A lower bound worked in full for trans-1,2-dichloroethylene (ClCHCHCl) with C1–C2 at 2.2 Å, (4e, 4o)

The model geometry is planar C2h, with these bond lengths in Å: C1–Cl1, C2–Cl2 1.71; C1–C2 1.32; C1–H1, C2–H2 1.08. Angles: Cl1–C1–C2 121°, H1–C1–C2 124°. Dihedral: Cl1–C1–C2–Cl2 180°. From there C1–C2 is set to 2.2 Å, the pieces moving rigidly. H is the Coulomb Hamiltonian of 4 electrons in the 4 natural orbitals of a ¹Ag CASSCF/6-31G solution, with 22 inner orbitals (9 ag, 2 bg, 2 au, 9 bu) kept full.

Orbitals (C2h labels; main atomic weights):
1 (ag): σ(C1–C2); C 2p 68%, C 2s 27%
2 (au): π(C1–C2); C 2p 94%
3 (bg): π*(C1–C2); C 2p 94%
4 (bu): σ*(C1–C2); C 2p 60%, C 2s 32%

With E_pq = Σ_σ a†_pσ a_qσ, and leaving out the constant energy of the nuclei and inner orbitals, H = Σ h_pq E_pq + ½ Σ (pq|rs)(E_pq E_rs − δ_qr E_ps). The integrals below, rounded to whole millihartrees (mEh), define this finite model, whose lower bounds say nothing about the continuum. Those not related to them by permutation symmetry are zero.
h₁₁ = −1747, h₂₂ = −1412, h₃₃ = −1360, h₄₄ = −1481
(11|11) = 499, (22|22) = 383, (33|33) = 404, (44|44) = 499, (11|22) = 390, (11|33) = 389, (11|44) = 487, (22|33) = 392, (22|44) = 398, (33|44) = 405
(12|12) = 34, (13|13) = 20, (14|14) = 164, (23|23) = 173, (24|24) = 27, (34|34) = 32
(12|34) = 31, (13|24) = 23, (14|23) = 135

Enclose its lowest singlet energy E by a trial state and a certificate short enough to check.

Energy bounds are rounded outwards (lower ones down, upper ones up), and floors on eigenvalues and the certificate's constant are rounded down. Gaps come from the printed energies.

The determinant Φ with occupations |2200⟩ has E₀ = 2h₁₁ + 2h₂₂ + (11|11) + (22|22) + 4(11|22) − 2(12|12) = −3944. These orthogonal functions have its spin:
E₃₂²Φ/2, with coupling to Φ (23|23) = 173, lies −2h₂₂ + 2h₃₃ − (22|22) + (33|33) − 4(11|22) + 4(11|33) + 2(12|12) − 2(13|13) = 149 above it
E₄₁²Φ/2, with coupling to Φ (14|14) = 164, lies −2h₁₁ + 2h₄₄ − (11|11) + (44|44) − 4(11|22) + 4(22|44) + 2(12|12) − 2(24|24) = 578 above it
E₃₁²E₄₂²Φ/4, with coupling to Φ 0
E₃₂E₄₁Φ, with squared norm 4 and coupling to Φ −2(13|24) + 4(14|23) = 494
On Φ and these, H − E₀ has the lower triangle [0; 173, 149; 164, 0, 578; 0, 164, 173, 721; 494, 478, 478, 494, 2742]. The coefficients 1, −0.55, −0.22, 0.18, −0.06 give E ≤ −3944 − 228.1375/1.3977 ≤ −4107.22. Full CI, which is numerically exact, gives E ≤ −4125.805, so the correlation energy E₀ − E is 181.805 mEh.

On 4 electrons, H is a sum over pairs of K = (h + h′)/3 + v, where h and h′ act on the pair's two electrons and v is their repulsion. A singlet has on average 3 singlet and 3 triplet pairs. Each costs at least K's lowest eigenvalue for its spin (the D condition). The normalized pair 11 has 2×(−1747)/3 + 499 = −665.7, and 12 has (−1747 − 1412)/3 + 390 ± 34. Here are K's blocks, as rounded lower triangles, each with a floor on its eigenvalues that was proved by exact elimination.
Singlet 11, 22, 33, 44: [−665.7; 34.0, −558.3; 20.0, 173.0, −502.7; 164.0, 27.0, 32.0, −488.3] ≥ −765.9
Singlet 12, 34: [−629.0; 158.0, −510.0] ≥ −738.4
Singlet 13, 24: [−626.7; 166.0, −539.3] ≥ −754.7
Singlet 14, 23: [−425.0; 54.0, −359.0] ≥ −455.3
Triplet 12, 34: [−697.0; −112.0, −574.0] ≥ −763.3
Triplet 13, 24: [−666.7; −104.0, −593.3] ≥ −740.3
Triplet 14, 23: [−753.0; 8.0, −705.0] ≥ −754.3
So E ≥ −3×765.9 − 3×763.3 = −4587.6, a gap of 254% of the correlation energy.

Holes give the Q condition. The full shell has the Fock elements F₁₁ = −1747 + 499 + 2×390 − 34 + 2×389 − 20 + 2×487 − 164 = 1066, F₂₂ = −1412 + 383 + 2×390 − 34 + 2×392 − 173 + 2×398 − 27 = 1097, F₃₃ = −1360 + 404 + 2×389 − 20 + 2×392 − 173 + 2×405 − 32 = 1191 and F₄₄ = −1481 + 499 + 2×487 − 164 + 2×398 − 27 + 2×405 − 32 = 1375, and the energy tr(h + F) = −1271. Its 4 holes have −F for h and the same repulsion, and form 3 singlet and 3 triplet pairs.
Singlet 11, 22, 33, 44: [−211.7; 34.0, −348.3; 20.0, 173.0, −390.0; 164.0, 27.0, 32.0, −417.7] ≥ −545.7
Singlet 12, 34: [−297.0; 158.0, −418.3] ≥ −527.0
Singlet 13, 24: [−343.3; 166.0, −399.0] ≥ −539.5
Singlet 14, 23: [−162.7; 54.0, −197.7] ≥ −237.0
Triplet 12, 34: [−365.0; −112.0, −482.3] ≥ −550.2
Triplet 13, 24: [−383.3; −104.0, −453.0] ≥ −527.9
Triplet 14, 23: [−490.7; 8.0, −543.7] ≥ −544.9
So E ≥ −1271 − 3×545.7 − 3×550.2 = −4558.7, a gap of 238%.

Subtracting squares first does better. Let γ_pq = ⟨E_pq⟩ and Γ_pq,rs = Σ_στ ⟨a†_pσ a†_qτ a_sτ a_rσ⟩ = Γ_qp,sr = Γ_rs,pq in a real state, so that ⟨H⟩ = Σ h_pq γ_pq + ½ Σ (pr|qs) Γ_pq,rs. ‖B‖² is ⟨B†B⟩ summed over any spin components, P†_pq = a†_p↑a†_q↓ + a†_q↑a†_p↓ (one term if p = q), and σ_pq = a†_p σ a_q with Pauli's matrices.
s₁ = ‖E₁₄ + 0.73E₂₃ + 0.57E₃₂ + 0.33E₄₁‖² = 0.1089γ₁₁ + 0.3249γ₂₂ + 0.5329γ₃₃ + γ₄₄ + 1.1089Γ₁₄,₄₁ + 0.8578Γ₂₃,₃₂ + 0.66Γ₁₁,₄₄ + 1.6218Γ₁₂,₄₃ + 1.8362Γ₁₃,₄₂ + 0.8322Γ₂₂,₃₃
s₂ = ‖E₁₂ + 0.67E₄₃‖² = γ₂₂ + 0.4489γ₃₃ + Γ₁₂,₂₁ + 0.4489Γ₃₄,₄₃ + 1.34Γ₁₃,₂₄
s₃ = ‖σ₂₂ − 0.98σ₄₄ − 0.81σ₃₃ + 0.78σ₁₁‖² = 1.8252γ₁₁ + 3γ₂₂ + 1.9683γ₃₃ + 2.8812γ₄₄ − 1.8252Γ₁₁,₁₁ − 1.56Γ₁₂,₁₂ − 3.12Γ₁₂,₂₁ + 1.2636Γ₁₃,₁₃ + 2.5272Γ₁₃,₃₁ + 1.5288Γ₁₄,₁₄ + 3.0576Γ₁₄,₄₁ − 3Γ₂₂,₂₂ + 1.62Γ₂₃,₂₃ + 3.24Γ₂₃,₃₂ + 1.96Γ₂₄,₂₄ + 3.92Γ₂₄,₄₂ − 1.9683Γ₃₃,₃₃ − 1.5876Γ₃₄,₃₄ − 3.1752Γ₃₄,₄₃ − 2.8812Γ₄₄,₄₄
s₄ = ‖P†₁₁ + 0.33P†₂₂ + 0.27P†₄₄ + 0.16P†₃₃‖² = 1.2074 − γ₁₁ − 0.1089γ₂₂ − 0.0256γ₃₃ − 0.0729γ₄₄ + 0.5Γ₁₁,₁₁ + 0.05445Γ₂₂,₂₂ + 0.0128Γ₃₃,₃₃ + 0.03645Γ₄₄,₄₄ + 0.33Γ₁₁,₂₂ + 0.16Γ₁₁,₃₃ + 0.27Γ₁₁,₄₄ + 0.0528Γ₂₂,₃₃ + 0.0891Γ₂₂,₄₄ + 0.0432Γ₃₃,₄₄

In ⟨H⟩ − 144.6s₁ − 50.6s₂ − 7.1s₃ − 37s₄, these coefficients change:
constant: −1.2074×37 ≥ −44.68
γ₁₁: −1747 − 0.1089×144.6 − 1.8252×7.1 + 37 ≈ −1738.71
γ₂₂: −1412 − 0.3249×144.6 − 50.6 − 3×7.1 + 0.1089×37 ≈ −1526.85
γ₃₃: −1360 − 0.5329×144.6 − 0.4489×50.6 − 1.9683×7.1 + 0.0256×37 ≈ −1472.8
γ₄₄: −1481 − 144.6 − 2.8812×7.1 + 0.0729×37 ≈ −1643.36
Γ₁₁,₁₁: 249.5 + 1.8252×7.1 − 0.5×37 ≈ 243.96
Γ₁₂,₁₂: 390 + 1.56×7.1 ≈ 401.08
Γ₁₂,₂₁: 34 − 50.6 + 3.12×7.1 ≈ 5.55
Γ₁₃,₁₃: 389 − 1.2636×7.1 ≈ 380.03
Γ₁₃,₃₁: 20 − 2.5272×7.1 ≈ 2.06
Γ₁₄,₁₄: 487 − 1.5288×7.1 ≈ 476.15
Γ₁₄,₄₁: 164 − 1.1089×144.6 − 3.0576×7.1 ≈ −18.06
Γ₂₂,₂₂: 191.5 + 3×7.1 − 0.05445×37 ≈ 210.79
Γ₂₃,₂₃: 392 − 1.62×7.1 ≈ 380.5
Γ₂₃,₃₂: 173 − 0.8578×144.6 − 3.24×7.1 ≈ 25.96
Γ₂₄,₂₄: 398 − 1.96×7.1 ≈ 384.08
Γ₂₄,₄₂: 27 − 3.92×7.1 ≈ −0.83
Γ₃₃,₃₃: 202 + 1.9683×7.1 − 0.0128×37 ≈ 215.5
Γ₃₄,₃₄: 405 + 1.5876×7.1 ≈ 416.27
Γ₃₄,₄₃: 32 − 0.4489×50.6 + 3.1752×7.1 ≈ 31.83
Γ₄₄,₄₄: 249.5 + 2.8812×7.1 − 0.03645×37 ≈ 268.61
Γ₁₁,₂₂: 34 − 0.33×37 = 21.79
Γ₁₁,₃₃: 20 − 0.16×37 = 14.08
Γ₁₁,₄₄: 164 − 0.66×144.6 − 0.27×37 ≈ 58.57
Γ₁₂,₄₃: 270 − 1.6218×144.6 ≈ 35.49
Γ₁₃,₂₄: 62 − 1.34×50.6 ≈ −5.8
Γ₁₃,₄₂: 270 − 1.8362×144.6 ≈ 4.49
Γ₂₂,₃₃: 173 − 0.8322×144.6 − 0.0528×37 ≈ 50.71
Γ₂₂,₄₄: 27 − 0.0891×37 ≈ 23.7
Γ₃₃,₄₄: 32 − 0.0432×37 ≈ 30.4
Sharing each, unrounded, among its equal moments gives new integrals, and a new K.
Singlet 11, 22, 33, 44: [−671.22; 21.79, −596.33; 14.08, 50.71, −550.86; 58.57, 23.70, 30.40, −558.36] ≥ −697.48
Singlet 12, 34: [−681.89; 40.74, −590.62] ≥ −697.44
Singlet 13, 24: [−688.42; −0.66, −673.48] ≥ −688.45
Singlet 14, 23: [−669.27; 54.00, −593.43] ≥ −697.34
Triplet 12, 34: [−693.00; 5.26, −654.28] ≥ −693.71
Triplet 13, 24: [−692.53; −5.14, −671.82] ≥ −693.74
Triplet 14, 23: [−633.15; 8.00, −645.34] ≥ −649.31
So E ≥ −44.68 − 3×697.48 − 3×693.74 = −4218.34, a gap of 51%, and with the short trial state −4218.34 ≤ E ≤ −4107.22.

What each square buys, with the weights optimized afresh each time:
square | E ≥ with those up to it | E ≥ with all but it
s₁ | −4301.2 | −4555
s₂ | −4256.4 | −4301.2
s₃ | −4230.1 | −4256.4
s₄ | −4218.2 | −4230.1

A semidefinite program over all squares of aa, a†a† and a†a (DQG) certifies −4130.37 (a gap of 2.5%, in 0.02 s). Adding T1 and T2′, the sums of two squares of cubic operators whose three-electron terms cancel, gives −4126.257 (a gap of 0.25%, in 0.06 s).